12 repelling beads joined by 18 springs

Classical beads a to l move in a plane. Each of the springs ab, ai, ak, bc, cd, ck, de, dl, ef, fg, fl, gh, gj, hi, ij, jk, jl, kl has the energy r²/2, and each of the 66 pairs of beads adds 1/r, r being their distance. Springs can cross. Enclose the lowest energy E₀.

Bounds are rounded outwards (lower ones down, upper ones up), the best c down, and energies in other dimensions up. Gaps come from the printed bounds.

For any w > 0, 1/r ≥ m(w) − wr²/2 with m = (3/2)w^(1/3), and equality at w = 1/r³. Giving each pair a weight w leaves Σ m(w) plus a quadratic form in the positions, with the matrix Ω = L − L(w), where L is the springs' graph Laplacian and L(w) that of the weights. So Ω ⪰ 0 proves E₀ ≥ Σ m(w).

Equal weights. The degrees are 3, 2, 3, 3, 2, 3, 3, 2, 3, 4, 4, 4, and det(λ − L) = λ(λ − 2)(λ − 4)²(λ⁴ − 13λ³ + 56λ² − 92λ + 45)². Its lowest nonzero root, 0.8411, must cover the eigenvalue 12w of L(w), so w = 0.07009 (rounded down) and E₀ ≥ 40.81.

Paths. There are 18, 24, 18, 6 pairs at graph distances D = 1, 2, 3, 4. Try w = c/D³. By Cauchy–Schwarz a pair's r² is at most D times the sum of r² along a shortest path, so it loads each spring there by c/D², shared equally among such paths. The loads, divided by c, are
ak ck dl fl gj ij: 1 + 3/4 + (10/3)/9 + (3/2)/16 = 2.2141
ai cd fg jk jl kl: 1 + 3/4 + 3/9 + 1/16 = 2.1458
ab bc de ef gh hi: 1 + 2/4 + (8/3)/9 + (3/2)/16 = 1.89
Loads up to 1 keep Ω ⪰ 0, so c ≈ 0.452. The unrounded c gives m ≈ 1.1509, 0.5754, 0.3836, 0.2877 and E₀ ≥ 43.15. Testing Ω directly allows c = 0.5609, for 46.38.

Free weights. E is convex in the Gram matrix of the beads, so its minimum in 11 dimensions is easy to find, and its unrounded distances give the best w, here rounded down.
pairs | D | r | w | m
ab bc de ef gh hi | 1 | 1.347 | 0.408 | 1.11253
ai cd fg | 1 | 1.517 | 0.286 | 0.98828
ak ck dl fl gj ij | 1 | 1.257 | 0.503 | 1.19293
jk jl kl | 1 | 1.243 | 0.52 | 1.20622
ac df gi | 2 | 2.027 | 0.12 | 0.73986
ah bd bi ce eg fh | 2 | 2.826 | 0.0442 | 0.53035
aj cl dk fj gl ik | 2 | 1.862 | 0.154 | 0.80402
al cj dj fk gk il | 2 | 2.447 | 0.0682 | 0.61285
bk el hj | 2 | 1.631 | 0.23 | 0.91904
ad ag cf ci dg fi | 3 | 3.080 | 0.0342 | 0.48689
af cg di | 3 | 3.544 | 0.0224 | 0.42284
be bh eh | 3 | 4.068 | 0.0148 | 0.36828
bj bl ej ek hk hl | 3 | 2.778 | 0.0466 | 0.53978
ae bf bg ch dh ei | 4 | 4.029 | 0.0152 | 0.37157
Ω has the diagonal 1.311, 0.712, 1.311, 1.311, 0.712, 1.311, 1.311, 0.712, 1.311, 1.186, 1.186, 1.186, and exact elimination finds only the positive pivots 1.31, 0.445, 0.650, 0.661, 0.284, 0.516, 0.609, 0.244, 0.144, 0.03, 0.02. So E₀ ≥ 47.839. Weights of 14 digits (0.01 s) give 47.871942, and with the best of 150 descents in 2D,
47.871942 ≤ E₀ ≤ 47.871943.

Relative to the upper bound, the gap is 15% with equal weights, 9.9% with paths, 3.1% with the best c and under 0.0001% with free weights. The relaxed optimum spans 2 dimensions (numerically), with Σx² = 18.5, 18.5 along its principal axes. In 1D the best found is 66.290.